Quantum Max Cut on a graph with 12 vertices and 26 edges

On 12 qubits, hᵢⱼ = (1 − SWAPᵢⱼ)/2 projects on a singlet. Bound the top eigenvalue λ of Σ hᵢⱼ over the 26 edges 1–2, 2–3, 2–4, 2–7, 2–9, 2–11, 3–4, 3–5, 3–11, 3–12, 4–5, 4–6, 4–7, 5–6, 5–12, 6–7, 6–8, 7–8, 7–9, 8–9, 8–10, 9–10, 9–11, 10–11, 10–12, 11–12.

Bounds are rounded outwards (lower ones down, upper ones up). Percentages come from the printed bounds, and the share of λ that the matching achieves is rounded down.

Any state's score bounds λ from below. A maximum cut, {1,4,6,8,9,11,12} | {2,3,5,7,10}, misses 2–3, 2–7, 3–5, 4–6, 6–8, 8–9, 9–11, 11–12, and scores 18/2 as a product state. Singlets on the matching 1–2, 3–11, 4–6, 5–12, 7–9, 8–10 leave 1/4 on the other edges, and score 6 + 20/4 = 11.

From above, a star of d edges has Σh ≤ (d+1)/2, so the positive parts of 2⟨h⟩ − 1 form a fractional matching. Its dual, yᵢ + yⱼ ≥ 1 with y = 1 on {2} and 1/2 on {3…12} (0 elsewhere), gives λ ≤ (26 + 6)/2 = 16.

Squares of Hermitian operators are nonnegative, and expand by h² = h and {hᵢⱼ, hᵢₖ} = (hᵢⱼ + hᵢₖ − hⱼₖ)/2. Images are under the 10 symmetries generated by (4 11)(5 12)(6 10)(7 9) and (3 4)(6 12)(7 11)(8 10).
  (4 − 2h₁,₂ − (h₂,₃ + h₂,₄ + h₂,₇ + h₂,₉ + h₂,₁₁))² ≤ 16 − 7h₁,₂ − 4(h₂,₃ + h₂,₄ + h₂,₇ + h₂,₉ + h₂,₁₁) − 0.5(h₃,₄ + h₃,₁₁ + h₄,₇ + h₇,₉ + h₉,₁₁) (non-edges dropped), weight 5
  (6 − 2(h₂,₃ + h₃,₅ + h₃,₁₂) − 3(h₃,₄ + h₃,₁₁))² = 36 − 10(h₂,₃ + h₃,₅ + h₃,₁₂) − 13.5(h₃,₄ + h₃,₁₁) − 3(h₂,₄ + h₂,₁₁ + h₄,₅ + h₄,₁₂ + h₅,₁₁ + h₁₁,₁₂) − 2(h₂,₅ + h₂,₁₂ + h₅,₁₂) − 4.5h₄,₁₁, weight 1, 5 images
  (2 − (h₃,₅ + h₄,₅ + h₅,₆ + h₅,₁₂))² = 4 − 1.5(h₃,₅ + h₄,₅ + h₅,₆ + h₅,₁₂) − 0.5(h₃,₄ + h₃,₆ + h₃,₁₂ + h₄,₆ + h₄,₁₂ + h₆,₁₂), weight 11, 5 images
The weighted sum is ≥ 0, with constant 5×16 + 5×36 + 5×11×4 = 480. Dropping non-edges, each coefficient of −h should reach 35:
  1–2: 5×7 = 35
  2–3, 2–4, 2–7, 2–9, 2–11: 5×4 + 10 + 2×3 = 36
  3–4, 3–11, 4–7, 7–9, 9–11: 5×0.5 + 2×13.5 + 11×0.5 = 35
  10 edges like 3–5: 10 + 3 + 11×1.5 + 11×0.5 = 35
  5–6, 5–12, 6–8, 8–10, 10–12: 2 + 2×11×1.5 = 35
So λ ≤ 480/35 < 13.7143.

Diagonalization certifies 12.3455 ≤ λ ≤ 12.3456. Measured from the lower end, the stars are 30% off and these squares 11%. At level k of a hierarchy, a semidefinite program finds the best sum of squares of degree-k polynomials in Paulis or swaps:
  Pauli level 1 (12 moments): λ ≤ 16.2033, 31% off
  swap level 1 (183 moments): λ ≤ 12.7004, 2.9% off
  Pauli level 2 (183 moments, 0.2 s): λ ≤ 12.5449, 1.6% off

Uncertified ⟨h⟩ at swap level 1 (in brackets, the top eigenstate), for one edge of each symmetry class: 0.83 (0.96) on 1–2, 0.34 (0.29) on 2–3, 0.60 (0.60) on 3–4, 0.41 (0.40) on 3–5, 0.62 (0.60) on 5–6. The relaxation puts 17.623 on the 55 pairs within {2…12}, where a total spin ≥ 1/2 allows (11 − 1)(11 + 3)/8 = 17.5. That constraint alone gives 12.6752, closing 7% of the gap.

Total spin 6 scores 0. For each lower total spin S, the top eigenvalue, and its bound from swap level 1 with ⟨hS²⟩ = S(S+1)⟨h⟩ imposed:
  S = 5, irrep [11,1], dimension 12 − 1 = 11: x/2 ≈ 3.743, where x³ − 12x² + 37x − 24 = 0; bound 3.836
  S = 4, irrep [10,2], dimension 66 − 12 = 54: 6.643; bound 7.014
  S = 3, irrep [9,3], dimension 220 − 66 = 154: 9.067; bound 9.469
  S = 2, irrep [8,4], dimension 495 − 220 = 275: 10.783; bound 11.228
  S = 1, irrep [7,5], dimension 792 − 495 = 297: 11.865; bound 12.313
  S = 0, irrep [6,6], dimension 924 − 792 = 132: 12.346; bound 12.676
Only S = 0 has a bound reaching λ.

By the printed squares alone, the matching achieves 11/13.7143 ≥ 80.2% of λ.